Width of the first band of the optical superlattice −10 cos 2x − 6 cos 4x

An atom on the infinite line has H = −d²/dx² + V with V = −10 cos 2x − 6 cos 4x, of period π, in recoil units. Bound the width of band 1, counting the lowest as 1.

Bounds are rounded outwards (lower ones down, upper ones up). Percentages, and bounds on the width for this V, come from the printed numbers.

V is even, so by Floquet theory gap n lies between the levels aₙ and bₙ that grow out of cos nx and sin nx. Band 1 runs from a₀ to min(a₁, b₁), and bounding all three as below shows that these are a₀ and a₁. Adding the amplitudes gives V ≥ v = −16.

a₀ is the lowest level among 1, cos 2x, cos 4x, …, where
V × 1 = −10 cos 2x − 6 cos 4x
V cos 2x = −5 − 3 cos 2x − 5 cos 4x − 3 cos 6x
V cos 4x = −3 − 5 cos 2x − 5 cos 6x − 3 cos 8x
V cos 6x = −3 cos 2x − 5 cos 4x − 5 cos 8x − 3 cos 10x
V cos 8x = −3 cos 4x − 5 cos 6x − 5 cos 10x − 3 cos 12x
Twice the mean of f(H − E)g, for f and g up to cos 8x, is the matrix

  [−2E, −10, −6, 0, 0]
  [−10, 1 − E, −5, −3, 0]
  [−6, −5, 16 − E, −5, −3]
  [0, −3, −5, 36 − E, −5]
  [0, 0, −3, −5, 64 − E]

At E = −8.6035 its pivots in Gaussian elimination (exact in sign) are 17.2, 3.79, 3.52, 3.20 and −0.210. As one is negative, min–max gives a₀ < −8.6035. On the omitted waves H − E ≥ q² + v − E, where q ≥ 10 is the wave number. So the Schur complement is at least the matrix minus Σ uuᵀ/(q² + v − E), with u each wave's column of couplings. For the lower bound take E = −8.6047:

omitted | u | denominator
cos 10x | (0, 0, 0, −3, −5) | 100 − 16 + 8.6047 = 92.6047
cos 12x | (0, 0, 0, 0, −3) | 144 − 16 + 8.6047 = 136.6047

The entries that change are
(4, 4): 44.6047 − 9/92.6047 ≈ 44.50751
(4, 5): −5 − 15/92.6047 ≈ −5.16198
(5, 5): 72.6047 − 25/92.6047 − 9/136.6047 ≈ 72.26885

The pivots become 17.2, 3.79, 3.53, 3.28 and 0.149. As none is negative, a₀ ≥ −8.6047.

a₁ is the lowest level among cos x, cos 3x, cos 5x, …, where
V cos x = −5 cos x − 8 cos 3x − 3 cos 5x
V cos 3x = −8 cos x − 5 cos 5x − 3 cos 7x
V cos 5x = −3 cos x − 5 cos 3x − 5 cos 7x − 3 cos 9x
V cos 7x = −3 cos 3x − 5 cos 5x − 5 cos 9x − 3 cos 11x
V cos 9x = −3 cos 5x − 5 cos 7x − 5 cos 11x − 3 cos 13x
Up to cos 9x the matrix is

  [−4 − E, −8, −3, 0, 0]
  [−8, 9 − E, −5, −3, 0]
  [−3, −5, 25 − E, −5, −3]
  [0, −3, −5, 49 − E, −5]
  [0, 0, −3, −5, 81 − E]

At E = −8.6019 its pivots are 4.60, 3.69, 3.40, 3.21 and −0.148. As one is negative, a₁ < −8.6019. For the lower bound take E = −8.6022:

omitted | u | denominator
cos 11x | (0, 0, 0, −3, −5) | 121 − 16 + 8.6022 = 113.6022
cos 13x | (0, 0, 0, 0, −3) | 169 − 16 + 8.6022 = 161.6022

The entries that change are
(4, 4): 57.6022 − 9/113.6022 ≈ 57.52298
(4, 5): −5 − 15/113.6022 ≈ −5.13204
(5, 5): 89.6022 − 25/113.6022 − 9/161.6022 ≈ 89.32644

The pivots become 4.60, 3.70, 3.41, 3.33 and 1.83. As none is negative, a₁ ≥ −8.6022.

So 0.0013 ≤ a₁ − a₀ ≤ 0.0028. With other numbers of waves in each sector:

waves | a₀ | a₁ | uncertainty/width | time
1 | [−16, 1] | [−13.9, −3.9] | 1.1×10⁶% | 3 ms
2 | [−10.8, −6.5] | [−9.2, −7.8] | 2.3×10⁵% | 3 ms
3 | [−8.74, −8.33] | [−8.63, −8.52] | 2.1×10⁴% | 3 ms
4 | [−8.610, −8.583] | [−8.6031, −8.5973] | 1351% | 2 ms
5 | [−8.6047, −8.6035] | [−8.60211, −8.60190] | 58% | 2 ms
6 | [−8.604511, −8.604478] | [−8.6020802, −8.6020754] | 1.6% | 2 ms
7 | [−8.60450710, −8.60450644] | [−8.60207979, −8.60207970] | 0.031% | 2 ms
8 | [−8.60450705, −8.60450703] | [−8.60207979, −8.60207977] | 0.0016% | 3 ms

The width therefore lies in [0.00242724, 0.00242728], about 0.24% of the free value 1 − 0. Against a₁ ≈ −8.6020798, the upper bound from five waves, −8.6019075, is 0.0001723 too high and the lower one, −8.6021022, is 0.0000224 too low. Using the smallest denominator throughout would leave it 0.0000236 too low. Aronszajn's projection of V − v on the same waves leaves it 0.0000122 too low.

A band's Wannier function is centred on x = 0 if its two edges have the same parity, and on π/2 otherwise (Kohn, Zak). Certified with up to 24 waves, and rounded outwards:

band | bottom | top | centre
1 | a₀ ≥ −8.6046 | a₁ ≤ −8.6020 | 0
2 | b₁ ≥ 3.5676 | b₂ ≤ 3.9649 | 0
3 | a₂ ≥ 7.3086 | b₃ ≤ 9.2731 | π/2

Changing one amplitude:

amplitude of cos 4x | width of band 1
6 | [0.0320, 0.0321]
0 | [0.00996, 0.00997]
−3 | [0.00494, 0.00495]
−6 | [0.00242, 0.00243]
−12 | [0.000610, 0.000611]
−18 | [0.000167, 0.000168]